Bottom of the lowest band, from local energies, in a base-centred orthorhombic lattice with space group C222₁

A particle in the infinite continuum has H = −∇² + V, where

V = −2 C₁ − 3 C₂ + 3 C₃
C₁ = cos x cos y
C₂ = cos x sin y sin z
C₃ = sin x cos y cos z

The coordinates are the phases bᵢ·r of the conventional cell's reciprocal basis, so ∇² = ∂x² + 1.5∂y² + 2∂z², with energies in units of ħ²b₁²/2m. Reciprocal vectors G = (h, j, l) have integer entries with h + j even, and |G|² = h² + 1.5j² + 2l². Bound the least energy E₀, which is measured from V's mean.

Bounds are rounded outwards (lower ones down, upper ones up). Percentages come from the printed numbers.

Term by term V ≥ −(2×1 + 3×1 + 3×1) = −8, and subdividing the cell proves V ≥ v = −3.61. To improve on E₀ ≥ −3.61, write H = (∇ + ∇S)†·(∇ + ∇S) + ε, with S real and periodic. Here ε = V + ∇²S − |∇S|² is the local energy of exp(−S). The first term is nonnegative and annihilates exp(−S), so min ε ≤ E₀ ≤ max ε (Barta).

Build S from C₁, C₂ and C₃. Each symmetrized wave C below has −∇²C = tC, so its coefficient in ∇Cᵢ·∇Cⱼ is that in CᵢCⱼ times (tᵢ + tⱼ − t)/2.

wave | t | size at most
C₁ | 2.5 | 1
C₂ | 4.5 | 1
C₃ | 4.5 | 1
C₄ = cos 2x | 4 | 1
C₅ = sin 2x cos z | 6 | 1
C₆ = cos 2y | 6 | 1
C₇ = sin 2y sin z | 8 | 1
C₈ = cos 2z | 8 | 1
C₉ = cos 2x cos 2y | 10 | 1
C₁₀ = cos 2x sin 2y sin z | 12 | 1
C₁₁ = sin 2x cos 2y cos z | 12 | 1
C₁₂ = cos 2x cos 2z | 12 | 1
C₁₃ = cos 2y cos 2z | 14 | 1
C₁₄ = cos 2x cos 2y cos 2z | 18 | 1
C₁₅ = sin 2x sin 2y sin 2z | 18 | 1

C₁² = 1/4 + (1/4) C₄ + (1/4) C₆ + (1/4) C₉, so |∇C₁|² = 5/8 + (1/8) C₄ − (1/8) C₆ − (5/8) C₉
C₁C₂ = (1/4) C₇ + (1/4) C₁₀, so ∇C₁·∇C₂ = −(1/8) C₇ − (5/8) C₁₀
C₁C₃ = (1/4) C₅ + (1/4) C₁₁, so ∇C₁·∇C₃ = (1/8) C₅ − (5/8) C₁₁
C₂² = 1/8 + (1/8) C₄ − (1/8) C₆ − (1/8) C₈ − (1/8) C₉ − (1/8) C₁₂ + (1/8) C₁₃ + (1/8) C₁₄, so |∇C₂|² = 9/16 + (5/16) C₄ − (3/16) C₆ − (1/16) C₈ + (1/16) C₉ + (3/16) C₁₂ − (5/16) C₁₃ − (9/16) C₁₄
C₂C₃ = (1/8) C₁₅, so ∇C₂·∇C₃ = −(9/16) C₁₅
C₃² = 1/8 − (1/8) C₄ + (1/8) C₆ + (1/8) C₈ − (1/8) C₉ − (1/8) C₁₂ + (1/8) C₁₃ − (1/8) C₁₄, so |∇C₃|² = 9/16 − (5/16) C₄ + (3/16) C₆ + (1/16) C₈ + (1/16) C₉ + (3/16) C₁₂ − (5/16) C₁₃ + (9/16) C₁₄

For S = s₁C₁ + s₂C₂ + s₃C₃, ε has mean −0.625 s₁² − 0.5625 s₂² − 0.5625 s₃², and its terms include C₁ times −2 − 2.5 s₁, C₂ times −3 − 4.5 s₂ and C₃ times 3 − 4.5 s₃.

The coefficients −0.8, −2/3 and 2/3 would make ∇²S cancel V. Tuned for a term-by-term estimate, S = −0.3 C₁ − 0.66 C₂ + 0.66 C₃ gives
ε = −0.5463 − 1.25 C₁ − 0.03 C₂ + 0.03 C₃ − 0.01125 C₄ + 0.0495 C₅ + 0.01125 C₆ + 0.0495 C₇ + 0.0018 C₉ + 0.2475 C₁₀ − 0.2475 C₁₁ − 0.16335 C₁₂ + 0.27225 C₁₃ − 0.49005 C₁₅.
The waves add up to at most 2.8540 in size, so E₀ ≥ −3.401.

Tuned for the true minimum, S = −0.47 C₁ − 0.48 C₂ + 0.53 C₃ gives
ε = −0.42566875 − 0.825 C₁ − 0.84 C₂ + 0.615 C₃ − 0.01183125 C₄ + 0.062275 C₅ + 0.01814375 C₆ + 0.0564 C₇ − 0.00315625 C₈ + 0.10610625 C₉ + 0.282 C₁₀ − 0.311375 C₁₁ − 0.09586875 C₁₂ + 0.15978125 C₁₃ − 0.02840625 C₁₄ − 0.2862 C₁₅.
Subdivision proves −1.294 ≤ ε ≤ 1.18 everywhere.

Since min ε is concave in S, it can be maximized numerically, and then proved by subdivision. The listed waves join S in order of their terms' sizes in the last ε above. The shortfall is measured from the upper end of −0.8075 ≤ E₀ ≤ −0.8074, which Ritz's method and a Schur complement give in 561 fully symmetric functions (the ground state is positive, so it has that symmetry).

waves in S | rounded coefficients of C₁, C₂, C₃ | E₀ ≥ | relative shortfall | time
C₁, C₂ and C₃ | −0.47, −0.48, 0.52 | −1.292 | 60% | 0.1 s
+ C₁₁, C₁₅ | −0.53, −0.52, 0.55 | −1.199 | 49% | 0.4 s
+ C₉, C₁₀, C₁₃ | −0.62, −0.56, 0.63 | −1.061 | 31% | 1.7 s
+ C₄, C₅, C₆, C₇, C₈, C₁₂, C₁₄ | −0.66, −0.59, 0.59 | −0.923 | 14% | 0.5 s
+ 15 more from the previous row's ε | −0.69, −0.62, 0.61 | −0.863 | 6.9% | 0.9 s

Add one wave to C₁, C₂ and C₃ and optimize again, for six of the twelve others. C₉ with a rounded coefficient of 0.016 gives E₀ ≥ −1.259 (removing 6.8% of the shortfall), C₁₁ with −0.025 gives −1.228 (13%), C₁₂ with −0.0084 gives −1.270 (4.5%) and C₁₃ with 0.0069 gives −1.271 (4.3%). C₁₀ and C₁₅ each remove little or nothing.

Second-order perturbation theory gives −2²×(1/4)/2.5 − 3²×(1/8)/4.5 − 3²×(1/8)/4.5 ≈ −0.9000, which is provably too low, by about 11% of |E₀|.